Two-electron density-matrix bounds for H₂PNH, (7e, 6o)

The model geometry is C1, with these bond lengths in Å: P–N 1.65; N–H1 1.02; P–H2 1.42; P–H3 1.43. Angles: H2–P–N 103°, H3–P–N 111°, H1–N–P 113°. Dihedrals: H2–P–N–H1 156°, H3–P–N–H1 52°. H is the Coulomb Hamiltonian of 7 electrons in the 6 natural orbitals of a doublet CASSCF/cc-pVDZ solution, with 9 inner orbitals kept full. This finite model is defined by its integrals in double precision, and its lower bounds say nothing about the continuum.

Orbitals (main atomic weights):
1: mixed; P 3p 55%, P 3s 17%
2: σ(N–H1, P–H2); P 3p 28%, H2 1s 24%, N 2p 23%
3: σ(N–H1, P–H2); N 2p 32%, H2 1s 24%, H1 1s 22%
4: on N; N 2p 86%
5: σ*(N–H1, P–H2); H2 1s 32%, H1 1s 23%, P 3p 23%
6: σ*(N–H1, P–H2); H1 1s 34%, N 2p 23%, P 3p 16%

The determinant Φ with occupations |222100⟩ and unpaired spins up lies at −396.8737 hartree. E is H's lowest doublet eigenvalue, in millihartree (mEh) from there, and −E will be called the correlation energy. How closely does each positivity condition bound E, and what does it forbid?

Energy bounds are rounded outwards (lower ones down, upper ones up). The gaps and percentages that follow come from the printed numbers, and are rounded down where marked ≥.

⟨H⟩ is linear in the one- and two-electron density matrices (the moments), so its minimum under conditions that every state obeys is a lower bound, here certified in interval arithmetic. The minimizing moments are called the optimum. With annihilators a, occupations n = a†a and their total N, ⟨B†B⟩ ≥ 0 for any linear combination B of monomials aa (D), a†a† (Q) or a†a (G). For aaa (T1) or a†aa (T2), the three-electron terms cancel in ⟨B†B + BB†⟩ ≥ 0. With S_z = S = 1/2, the sum rules are ⟨X(N↑ − 4)⟩ = ⟨X(N↓ − 3)⟩ = ⟨XS₊⟩ = 0 for X = 1 or a†a. They fix 6 ↑↑, 12 ↑↓ and 3 ↓↓ electron pairs, and 1, 6 and 3 hole pairs. The 948 distinct moments fill blocks of these sizes.
operators | size
D, Q, ΔS_z = 0 | 36
D, Q, ΔS_z = ±1 | 15
G, ΔS_z = 0 | 72
G, ΔS_z = ±1 | 36
T1, ΔS_z = ±1/2 | 90
T1, ΔS_z = ±3/2 | 20
T2, ΔS_z = ±1/2 | 306
T2, ΔS_z = ±3/2 | 90

H couples Φ by V = 146 mEh to a function with occupations |211111⟩ that lies Δ = 2266 above it, so those two alone reach about Δ/2 − √(V² + Δ²/4) = −9.4. Full CI (210 doublet functions) gives a state Ψ with the leading weights |222100⟩ 0.977, |211111⟩ 0.0076, |220120⟩ 0.0029, |220102⟩ 0.0027, |202120⟩ 0.0022, |202102⟩ 0.0016 and occupations 1.998, 1.982, 1.978, 1.001, 0.022, 0.020. Ψ proves E ≤ −35.9856 and is numerically exact, so a lower bound's gap to that is its own slack. Among cheaper upper bounds, CISD (87 functions) gives −35.56, CISDT (172 functions) gives −35.65 and CISDTQ (207 functions) gives −35.9853, with excitations counted by orbital occupations.

In the ladder, Pauli caps each spin orbital at one electron. An eigenvalue is the least value of a condition's mean square over B with coefficients of norm 1, and the last column has those below −10⁻⁵ of the next two conditions, at each optimum.
conditions | E ≥ | gap | gap over −E | seconds | eigenvalues
D | −3657 | 3621.0144 | 10062% | 0.5 | Q −2.5, G −8.9
D+Pauli | −2184 | 2148.0144 | 5969% | 0.7 | Q −1.0, G −4.7
DQ | −63.9 | 27.9144 | 78% | 0.8 | G −0.097, T1 −0.041
DG | −38.29 | 2.3044 | 6.4% | 0.9 | Q −0.0074, T1 −0.0076
DQG | −37.115 | 1.1294 | 3.1% | 1.0 | T1 −0.0022, T2 −0.0037
DQG+T1 | −36.191 | 0.2054 | 0.57% | 1.3 | T2 −0.00058
DQG+T2 | −35.9904 | 0.0048 | 0.013% | 8.6 | –
DQG+T1+T2 | −35.9901 | 0.0045 | 0.013% | 11 | –

D alone lets orbital 3 [σ(N–H1, P–H2)] hold 3.41 electrons, and Pauli closes 41% of the D gap.

The D+Pauli optimum violates Q, for example on orbitals 2 [σ(N–H1, P–H2)] and 4 [on N]. For B = a†₂↑a†₄↑, B†B = (1−n₂↑)(1−n₄↑) = 1 − n₂↑ − n₄↑ + n₂↑n₄↑ has the rounded mean 0.000 in Ψ, but −0.949 in that optimum. In all, Q closes 99% of the D+Pauli gap. Imposing this inequality alone gives E ≥ −2175, or 0.4% of the gain from Q. All of Q on these 2 orbitals gives E ≥ −2142, or 2.0% of that gain.

The DQ optimum violates G, for example on orbitals 2, 3 [σ(N–H1, P–H2)]. Take B₁ = a†₃↑a₂↓ and B₂ = a†₂↑a₃↓.
rounded mean of | Ψ | DQ
B₁†B₁ = n₂↓(1−n₃↑) = n₂↓ − n₂↓n₃↑ | 0.006 | −0.003
B₂†B₂ = (1−n₂↑)n₃↓ = n₃↓ − n₂↑n₃↓ | 0.004 | −0.004
B₁†B₂ = a†₂↓a₃↑a†₂↑a₃↓ = −a†₂↑a†₂↓a₃↓a₃↑ | −0.005 | −0.010
The last column's −0.004 for B₂ is already impossible, and the cross term makes it worse. For B = B₁ + B₂, ⟨B†B⟩ = −0.003 − 0.004 − 2×0.010 = −0.027, against 0.000 in Ψ. In all, G closes 96% of the DQ gap. Imposing this 2×2 block alone gives E ≥ −61.8, or 7.8% of the gain from G. All of G on these 2 orbitals gives E ≥ −60.1, or 14% of that gain.

The DG optimum violates Q, for example on orbitals 2, 3 [σ(N–H1, P–H2)] and 5, 6 [σ*(N–H1, P–H2)]. Take B₁ = a†₆↑a†₆↓, B₂ = a†₅↑a†₅↓, B₃ = a†₃↑a†₃↓ and B₄ = a†₂↑a†₂↓.
rounded mean of | Ψ | DG
B₁†B₁ = (1−n₆↑)(1−n₆↓) = 1 − n₆↑ − n₆↓ + n₆↑n₆↓ | 0.9849 | 0.9857
B₂†B₂ = (1−n₅↑)(1−n₅↓) = 1 − n₅↑ − n₅↓ + n₅↑n₅↓ | 0.9841 | 0.9850
B₃†B₃ = (1−n₃↑)(1−n₃↓) = 1 − n₃↑ − n₃↓ + n₃↑n₃↓ | 0.0059 | 0.0058
B₄†B₄ = (1−n₂↑)(1−n₂↓) = 1 − n₂↑ − n₂↓ + n₂↑n₂↓ | 0.0041 | 0.0039
B₁†B₂ = a₆↓a₆↑a†₅↑a†₅↓ = a†₅↑a†₅↓a₆↓a₆↑ | 0.0042 | 0.0040
B₁†B₃ = a₆↓a₆↑a†₃↑a†₃↓ = a†₃↑a†₃↓a₆↓a₆↑ | −0.0519 | −0.0533
B₁†B₄ = a₆↓a₆↑a†₂↑a†₂↓ = a†₂↑a†₂↓a₆↓a₆↑ | −0.0403 | −0.0429
B₂†B₃ = a₅↓a₅↑a†₃↑a†₃↓ = a†₃↑a†₃↓a₅↓a₅↑ | −0.0537 | −0.0600
B₂†B₄ = a₅↓a₅↑a†₂↑a†₂↓ = a†₂↑a†₂↓a₅↓a₅↑ | −0.0472 | −0.0511
B₃†B₄ = a₃↓a₃↑a†₂↑a†₂↓ = a†₂↑a†₂↓a₃↓a₃↑ | 0.0046 | 0.0020
For B = B₁ + B₂ + 7B₃ + 7B₄, the last column gives ⟨B†B⟩ = 0.9857 + 0.9850 + 49×0.0058 + 49×0.0039 + 2×0.0040 − 14×0.0533 − 14×0.0429 − 14×0.0600 − 14×0.0511 + 98×0.0020 = −0.2522, against 0.2148 in Ψ. In all, Q closes 51% of the DG gap. Imposing this 4×4 block alone gives E ≥ −38.26, or 2.6% of the gain from Q. All of Q on these 4 orbitals gives E ≥ −37.986, or 26% of that gain.

The DQG optimum violates T1, for example on orbitals 2, 3 [σ(N–H1, P–H2)] and 5 [σ*(N–H1, P–H2)]. For B = a₅↓a₃↑a₂↑ (braces are anticommutators), {B†, B} = n₂↑n₃↑n₅↓ + (1−n₂↑)(1−n₃↑)(1−n₅↓) = 1 − n₂↑ − n₃↑ − n₅↓ + n₂↑n₃↑ + n₂↑n₅↓ + n₃↑n₅↓ has the mean 0.0006 in Ψ, but −0.0005 in that optimum. In all, T1 closes 82% of the DQG gap. Imposing this inequality alone gives E ≥ −37.113, or 0.2% of the gain from T1. All of T1 on these 3 orbitals gives E ≥ −37.108, or 0.8% of that gain.

The DQG optimum violates T2, for example on orbitals 2, 3 [σ(N–H1, P–H2)] and 5, 6 [σ*(N–H1, P–H2)]. Take B₁ = a†₆↑a₅↓a₂↑ and B₂ = a†₅↑a₅↓a₃↑.
rounded mean of | Ψ | DQG
{B₁†, B₁} = n₂↑n₅↓(1−n₆↑) + (1−n₂↑)(1−n₅↓)n₆↑ = n₆↑ + n₂↑n₅↓ − n₂↑n₆↑ − n₅↓n₆↑ | 0.00599 | 0.00477
{B₂†, B₂} = n₃↑(1−n₅↑)n₅↓ + (1−n₃↑)n₅↑(1−n₅↓) | 0.00441 | 0.00240
{B₁†, B₂} = −[n₅↓ + (1−n₅↓)]a†₂↑a†₅↑a₆↑a₃↑ = −a†₂↑a†₅↑a₆↑a₃↑ | 0.00444 | 0.00375
In the last column the cross term's size exceeds the Cauchy–Schwarz limit √(0.00477×0.00240) = 0.00338. For B = 2B₁ − 3B₂, ⟨B†B + BB†⟩ = 4×0.00477 + 9×0.00240 − 12×0.00375 = −0.00432, against 0.01037 in Ψ. In all, T2 closes 99.6% of the DQG gap. Imposing this 2×2 block alone gains next to nothing. All of T2 on these 4 orbitals gives E ≥ −36.952, or 14% of the gain from T2.

T2 closes 98% of the DQG+T1 gap. Its eigenvalue −0.00058 at that optimum belongs to B = 0.21 a†₃↓a₅↑a₂↓ + 0.20 n₁↓a₅↑ + 0.20 a†₅↓a₆↓a₅↑ − 0.20 a†₂↓a₆↑a₁↓ + 0.20 n₅↓a₆↑ + …

The optima's moments, here and above, are uncertified. In this selection, n with no arrow counts both spins, and S is an orbital's spin.
rounded mean of | Ψ | DQG+T1+T2 | DQG+T1 | DQG | DQ
n₁ | 1.998 | 1.998 | 1.997 | 1.996 | 1.978
n₂ | 1.982 | 1.982 | 1.982 | 1.981 | 1.970
n₃ | 1.978 | 1.978 | 1.977 | 1.977 | 1.969
n₄ | 1.001 | 1.001 | 1.001 | 1.003 | 1.014
n₅ | 0.022 | 0.022 | 0.022 | 0.023 | 0.035
n₆ | 0.020 | 0.020 | 0.020 | 0.021 | 0.033
a†₅↑a†₅↓a₃↓a₃↑ | −0.054 | −0.054 | −0.054 | −0.059 | −0.068
a†₆↑a†₆↓a₃↓a₃↑ | −0.052 | −0.052 | −0.052 | −0.051 | −0.083
a†₅↑a†₅↓a₂↓a₂↑ | −0.047 | −0.047 | −0.047 | −0.049 | −0.074
S₂·S₃ | −0.007 | −0.007 | −0.006 | −0.005 | −0.008
S₅·S₆ | −0.006 | −0.006 | −0.005 | −0.004 | −0.003

So −35.9901 ≤ E ≤ −35.9856. CISD provably holds at least 35.56/37.115 ≥ 95.8% of the correlation energy by DQG, and 35.56/35.9901 ≥ 98.8% by DQG+T1+T2.